Uncertainty principles compared for a Coulomb-plus-quadratic potential in four dimensions

(a) A particle in four dimensions has H = −∇² + V with V = r²/4 − 1/r (ħ²/2m = 1). E₀ is its lowest energy with angular momentum ℓ = 2. Find which inequalities for the kinetic energy T bound E₀, and how well.
(b) As in (a), with V = r²/4 − 16/r.

Bounds are rounded outwards (lower ones down, upper ones up). Gaps and percentages come from the rounded numbers as printed.

(a) Writing ψ = r²Yf(r), with Y a spherical harmonic, makes f a radial function in 8 dimensions, with ∇²f = f″ + 7f′/r and weight r⁷.

The radial field r^q has divergence (q + 7)r^(q − 1), so Cauchy–Schwarz gives 4T⟨r^(2q)⟩ ≥ (q + 7)²⟨r^(q − 1)⟩². The power means ⟨r^k⟩^(1/k) grow with k.

Hardy, q = −1. T ≥ 9⟨1/r²⟩, so H ≥ U = r²/4 − 1/r + 9/r², and
  r²(U − 31/12) = r⁴/4 − 31r²/12 − r + 9 = (1/4)(r² − 67/12)² + (5/24)(r − 12/5)² + 19/2880 ≥ 0
gives E₀ ≥ 31/12 > 2.5833.

Coulomb, q = 0. With s = 1/⟨1/r⟩, T ≥ 49/(4s²), while ⟨r²⟩ ≥ s² and ⟨1/r⟩ = 1/s. So ⟨H⟩ ≥ F = s²/4 − 1/s + 49/(4s²), and
  s²(F − 623/200) = s⁴/4 − 623s²/200 − s + 49/4 = (1/4)(s² − 33/5)² + (37/200)(s − 100/37)² + 8/925 ≥ 0
gives E₀ ≥ 623/200 = 3.115.

Heisenberg, q = 1. With s = √⟨r²⟩, T ≥ 16/s². But ⟨1/r⟩ ≥ 1/s points the wrong way for −1/r, so the minimum of s²/4 − 1/s + 16/s², about 3.642, is not shown to be a bound. Numerically it lies above E₀.

Sharing T. A share α holds off the attraction, as αT − ⟨1/r⟩ ≥ −1/(49α) by q = 0, and the rest uses q = 1, with s = √⟨r²⟩ and T ≥ 16/s². The best share is near 0.098. For α = 1/10 the rest is at least F = s²/4 + 72/(5s²), and
  s²(F − 91/24) = s⁴/4 − 91s²/24 + 72/5 = (1/4)(s² − 91/12)² + 67/2880 ≥ 0
gives E₀ ≥ −10/49 + 91/24 = 4219/1176 > 3.5875.

Upper bound. The mean energy of any trial state is at least E₀. The state f = e^(−a²r²/2) has ⟨rⁿ⁺²⟩/⟨rⁿ⟩ = (n + 8)/(2a²) and ⟨r⟩ = 35√π/(32a), and kinetic energy 4a². So ⟨H⟩ = 4a² + 1/a² − 5√π·a/16, which has a minimum near a = 0.725, and a = 29/40 gives E₀ ≤ 841/400 + 1600/841 − 29√π/128 < 3.6035.

So 3.5875 ≤ E₀ ≤ 3.6035, a gap of 0.76% of the kinetic energy (2.10). Numerically (uncertified) E₀ ≈ 3.60266. On the same scale the lower bounds 2.5833, 3.1150 and 3.5875 miss it by 49%, 23% and 0.72%, and the upper by 0.040%.

(b) Hardy, q = −1. T ≥ 9⟨1/r²⟩, so H ≥ U = r²/4 − 16/r + 9/r², and
  r²(U + 41/6) = r⁴/4 + 41r²/6 − 16r + 9 = (r − 1)²(r²/4 + r/2 + 9/4) + (16/3)(r − 9/8)² ≥ 0
gives E₀ ≥ −41/6 > −6.8334.

Coulomb, q = 0. With s = 1/⟨1/r⟩, T ≥ 49/(4s²), while ⟨r²⟩ ≥ s² and ⟨1/r⟩ = 1/s. So ⟨H⟩ ≥ F = s²/4 − 16/s + 49/(4s²), and
  s²(F + 19/4) = s⁴/4 + 19s²/4 − 16s + 49/4 = (s − 3/2)²(s²/4 + 3s/4 + 51/16) + (13/4)(s − 5/4)² ≥ 0
gives E₀ ≥ −19/4 = −4.75.

Heisenberg, q = 1. With s = √⟨r²⟩, T ≥ 16/s². But ⟨1/r⟩ ≥ 1/s points the wrong way for −16/r, so the minimum of s²/4 − 16/s + 16/s², about −3.154, is not shown to be a bound. Numerically it lies above E₀.

Sharing T. A share α holds off the attraction, as αT − 16⟨1/r⟩ ≥ −256/(49α) by q = 0, and the rest uses q = 1, with s = √⟨r²⟩ and T ≥ 16/s². The best share is near 0.90. For α = 9/10 the rest is at least F = s²/4 + 8/(5s²), and
  s²(F − 5/4) = s⁴/4 − 5s²/4 + 8/5 = (1/4)(s² − 5/2)² + 3/80 ≥ 0
gives E₀ ≥ −2560/441 + 5/4 = −8035/1764 > −4.5550.

Upper bound. The state f = e^(−ar) has ⟨rⁿ⁺¹⟩/⟨rⁿ⟩ = (n + 8)/(2a), and kinetic energy a². So ⟨H⟩ = a² + 9/(2a²) − 32a/7, which has a minimum near a = 2.56, and a = 5/2 gives E₀ ≤ 25/4 + 18/25 − 80/7 = −3121/700 < −4.4585.

A more flexible state does better. Take f = (1 + 3r/2)φ with φ = e^(−3r), so that f′/φ = −9r/2 − 3/2. Averaging over the normalized φ², ⟨rⁿ⁺¹⟩/⟨rⁿ⟩ = (n + 8)/6, so ⟨1/r⟩ = 6/7, ⟨r⟩ = 4/3, ⟨r²⟩ = 2, ⟨r³⟩ = 10/3 and ⟨r⁴⟩ = 55/9. Then
  norm = ⟨9r²/4 + 3r + 1⟩ = 9/2 + 4 + 1 = 19/2
  kinetic = ⟨81r²/4 + 27r/2 + 9/4⟩ = 81/2 + 18 + 9/4 = 243/4
  potential = ⟨9r⁴/16 + 3r³/4 + r²/4 − 36r − 48 − 16/r⟩ = 55/16 + 5/2 + 1/2 − 48 − 48 − 96/7 = −11567/112
and E₀ ≤ (243/4 − 11567/112)/(19/2) = −4763/1064 < −4.4765.

So −4.5550 ≤ E₀ ≤ −4.4765, a gap of 1.2% of the kinetic energy (6.48). Numerically (uncertified) E₀ ≈ −4.47925. On the same scale the lower bounds −6.8334, −4.7500 and −4.5550 miss it by 36%, 4.2% and 1.2%, and the upper bounds −4.4585 and −4.4765 by 0.32% and 0.042%.